A particle in a wavy disc with the harmonics 4 and 6

A hard wall follows (1.25ρ cos t, ρ sin t), with ρ = 1 + 0.05 cos 4t − 0.02 cos 6t. Bound the lowest eigenvalue λ of the continuum −∇² inside.

Bounds, including those on the sums u and v, are rounded outwards (lower ones down, upper ones up). Percentages come from the printed bounds.

The area is 1.2518125π, so Faber–Krahn gives λ ≥ 4.619. In polar coordinates, these two sums solve −∇²ψ = k²ψ exactly, for k = 2.17 and 2.21:

u = J₀(2.17r) + 0.25 J₂(2.17r) cos 2θ + 1.2 J₄(2.17r) cos 4θ − 7.2 J₆(2.17r) cos 6θ
v = J₀(2.21r) + 0.27 J₂(2.21r) cos 2θ + 1.1 J₄(2.21r) cos 4θ − 6.4 J₆(2.21r) cos 6θ

Along the part of the wall that symmetry doesn't repeat, with each term rounded to four decimals and left out if that gives zero:

t | r, θ | u on the wall | v on the wall
0° | 1.288, 0.0° | −0.1825 + 0.1193 + 0.1271 − 0.0559 = 0.0080 | −0.2033 + 0.1297 + 0.1234 − 0.0549 = −0.0051
7.5° | 1.282, 6.0° | −0.1780 + 0.1165 + 0.1147 − 0.0443 = 0.0089 | −0.1989 + 0.1267 + 0.1113 − 0.0434 = −0.0043
15° | 1.266, 12.1° | −0.1627 + 0.1080 + 0.0799 − 0.0153 = 0.0099 | −0.1839 + 0.1176 + 0.0777 − 0.0150 = −0.0036
22.5° | 1.234, 18.3° | −0.1324 + 0.0937 + 0.0318 + 0.0152 = 0.0083 | −0.1541 + 0.1022 + 0.0309 + 0.0149 = −0.0061
30° | 1.186, 24.8° | −0.0848 + 0.0739 − 0.0155 + 0.0306 = 0.0042 | −0.1071 + 0.0808 − 0.0151 + 0.0301 = −0.0113
37.5° | 1.130, 31.5° | −0.0240 + 0.0497 − 0.0489 + 0.0269 = 0.0037 | −0.0467 + 0.0545 − 0.0477 + 0.0265 = −0.0134
45° | 1.075, 38.7° | 0.0376 + 0.0230 − 0.0634 + 0.0128 = 0.0100 | 0.0148 + 0.0253 − 0.0618 + 0.0126 = −0.0091
52.5° | 1.036, 46.2° | 0.0836 − 0.0042 − 0.0615 − 0.0021 = 0.0158 | 0.0610 − 0.0046 − 0.0600 − 0.0021 = −0.0057
60° | 1.020, 54.2° | 0.1030 − 0.0313 − 0.0468 − 0.0126 = 0.0123 | 0.0805 − 0.0345 − 0.0457 − 0.0124 = −0.0121
67.5° | 1.026, 62.6° | 0.0961 − 0.0577 − 0.0199 − 0.0153 = 0.0032 | 0.0736 − 0.0636 − 0.0194 − 0.0151 = −0.0245
75° | 1.044, 71.5° | 0.0741 − 0.0814 + 0.0174 − 0.0063 = 0.0038 | 0.0515 − 0.0895 + 0.0170 − 0.0062 = −0.0272
82.5° | 1.062, 80.7° | 0.0525 − 0.0983 + 0.0535 + 0.0108 = 0.0185 | 0.0298 − 0.1080 + 0.0522 + 0.0106 = −0.0154
90° | 1.070, 90.0° | 0.0438 − 0.1045 + 0.0689 + 0.0201 = 0.0283 | 0.0210 − 0.1148 + 0.0673 + 0.0198 = −0.0067

A fine grid with a bound on the second derivative proves u ≥ 0.0014 and v ≤ −0.0035 on the whole wall. As v(0) = 1, a nodal domain of v lies inside, so λ ≤ 2.21² = 4.8841. If u were negative somewhere inside, that nodal domain would have the level 2.17², and so by Faber–Krahn an area of at least 1.228π. For r ≤ 0.2, |Jₘ(x)| ≤ (x/2)ᵐ/m! gives u ≥ J₀(0.434) − 0.006 > 0. The remaining area 1.2118125π is too small. So u is positive, and by Barta λ ≥ 2.17² = 4.7089. Linear programs for the coefficients, which must leave a margin for the gaps in the grid, give:

highest order | lower | upper | gap/upper | time
0 | 3.48 | 5.57 | 38% | 0.1 s
2 | 4.26 | 5.34 | 20% | 0.2 s
4 | 4.60 | 4.98 | 7.6% | 0.3 s
8 | 4.737 | 4.835 | 2.0% | 0.5 s
14 | 4.779 | 4.792 | 0.27% | 0.7 s
22 | 4.7845 | 4.7867 | 0.046% | 1.1 s
34 | 4.78513 | 4.78608 | 0.020% | 1.5 s

The best lower bound, 4.78513, beats Faber–Krahn by 3.6%.